Bounds on the magnetization curve of the spin-1 Heisenberg antiferromagnet on the stacked triangular lattice, J = (1, 1)

Spins 1 sit on the infinite stacked triangular lattice (identical layers directly above each other). Its 3D cell has one site (A), and A(1,0,0) is A shifted by (1,0,0) cells. Each cell's four bonds form two symmetry classes:
class 1, J₁ = 1: A–A(1,0,0), A–A(0,1,0), A–A(1,−1,0) (in a layer, making sheets)
class 2, J₂ = 1: A–A(0,0,1) (between layers, making chains)
H = Σ J Sᵢ·Sⱼ − h Σ Sᶻᵢ counts each bond once, with ħ = 1. Bound the ground-state energy per site e at every h ≥ 0, and the field h* at which all spins become polarized.

Decimal bounds and ranges are rounded outwards (lower ends down, upper ends up). Gaps come from the rounded bounds.

Let c₁, c₂ be the mean of ⟨S·S⟩ over each class, and m that of ⟨Sᶻ⟩. Then e = 3c₁ + c₂ − hm. A piece with total spin T has Tᶻ ≤ T, so any rising line under its levels, plotted against T, is an operator inequality in Tᶻ. Averaged over the piece's symmetry copies, it holds for these means in any state. S₁, S₂, … are a piece's spins as listed, and a sum of spins shares its letter with its quantum number.

The bond A–A(1,0,0) has levels −2, −1, 1 at T = 0, 1, 2, so c₁ ≥ max[−2, 2m − 2, 4m − 3].
The bond A–A(0,0,1) likewise gives c₂ ≥ max[−2, 2m − 2, 4m − 3].
(a) On the triangle {A, A(1,0,0), A(0,1,0)}, T = S₁+S₂+S₃ gives S₁·S₂ + S₁·S₃ + S₂·S₃ = (1/2)T(T+1) − 3. Its lowest level for each T is −3, −2, 0, 3 at T = 0, 1, 2, 3, and Tᶻ averages to 3m. So
  3c₁ ≥ max[−3, 3m − 3, 6m − 4, 9m − 6].
(b) On the 5-site piece {A, A(0,0,1), A(0,0,−1), A(1,0,0), A(0,1,0)}, K = S₄+S₅, L = S₂+S₃+K and T = S₁+L give 2S₁·L + S₄·S₅ = T(T+1) − L(L+1) + (1/2)K(K+1) − 4. Its lowest level for each T is −6, −8, −9, −9, −1, 9 at T = 0, 1, 2, 3, 4, 5, and Tᶻ averages to 5m. So
  5c₁ + 4c₂ ≥ max[−9, 40m − 33, 50m − 41].

Minimizing e under these, with c₁ ≤ 1, c₂ ≤ 1 and |m| ≤ 1, gives a broken line:
h | optimal c₁, c₂ | optimal m | e ≥
0 to 7/4 | −1, −1 | 0 | −4
7/4 to 5 | −9/13, −18/13 | 4/13 | −45/13 − (4/13)h
5 to 8 | −2/3, −4/3 | 1/3 | −10/3 − (1/3)h
8 to 10 | −1/3, −1 | 1/2 | −2 − (1/2)h
10 to 13 | 0, −1/3 | 2/3 | −1/3 − (2/3)h
above 13 | 1, 1 | 1 | 4 − h
As e is concave in h, and its slope is at least −1, only the corners need proof, each by a positive combination of the inequalities. For example:
  h = 0: e = (7/4)c₁ + (1/4)(5c₁ + 4c₂) ≥ −7/4 − 9/4 = −4
  h = 8: e = (c₂ − 2m) + 3(c₁ − 2m) ≥ −2 − 4 = −6
  h = 13: e = (c₂ − 4m) + 3(c₁ − 3m) ≥ −3 − 6 = −9

Trial states give upper bounds. In the cone state the spins have an azimuth advancing by 120°, 240° and 180° per cell along the axes, and one polar angle θ. So e ≤ −(5/2) sin²θ + 4 cos²θ − h cos θ, which is least at cos θ = (1/13)h, up to 1.
State 1 has all spins up: c₁ = 1, c₂ = 1 and m = 1, so e ≤ 4 − h.

The pieces are added one at a time below. Gaps are relative to 2.500, the size of the trial energy at h = 0. The last column is what the inequalities allow once e is at most the trial energy, before that is rounded.
h | e ≥ from bonds | with (a) | with (b) | e ≤ | gap | m over its saturated value
0 | −8.000 | −5.000 | −4.000 | −2.500 (cone) | 60% | ≤ 0.44
2 | −8.000 | −5.000 | −4.077 | −2.653 (cone) | 57% | ≤ 0.55
4 | −8.000 | −5.000 | −4.693 | −3.115 (cone) | 63% | ≤ 0.65
6 | −8.000 | −5.334 | −5.334 | −3.884 (cone) | 58% | ≤ 0.74
8 | −8.000 | −6.000 | −6.000 | −4.961 (cone) | 42% | 0.15 to 0.81
10 | −9.000 | −7.000 | −7.000 | −6.346 (cone) | 26% | 0.28 to 0.89
12 | −10.000 | −8.334 | −8.334 | −8.038 (cone) | 12% | 0.51 to 0.97

Above h = 13 the lower bound equals the polarized state's energy, so h* ≤ 13. The cone is lower than that state up to h = 13. So h* = 13 exactly.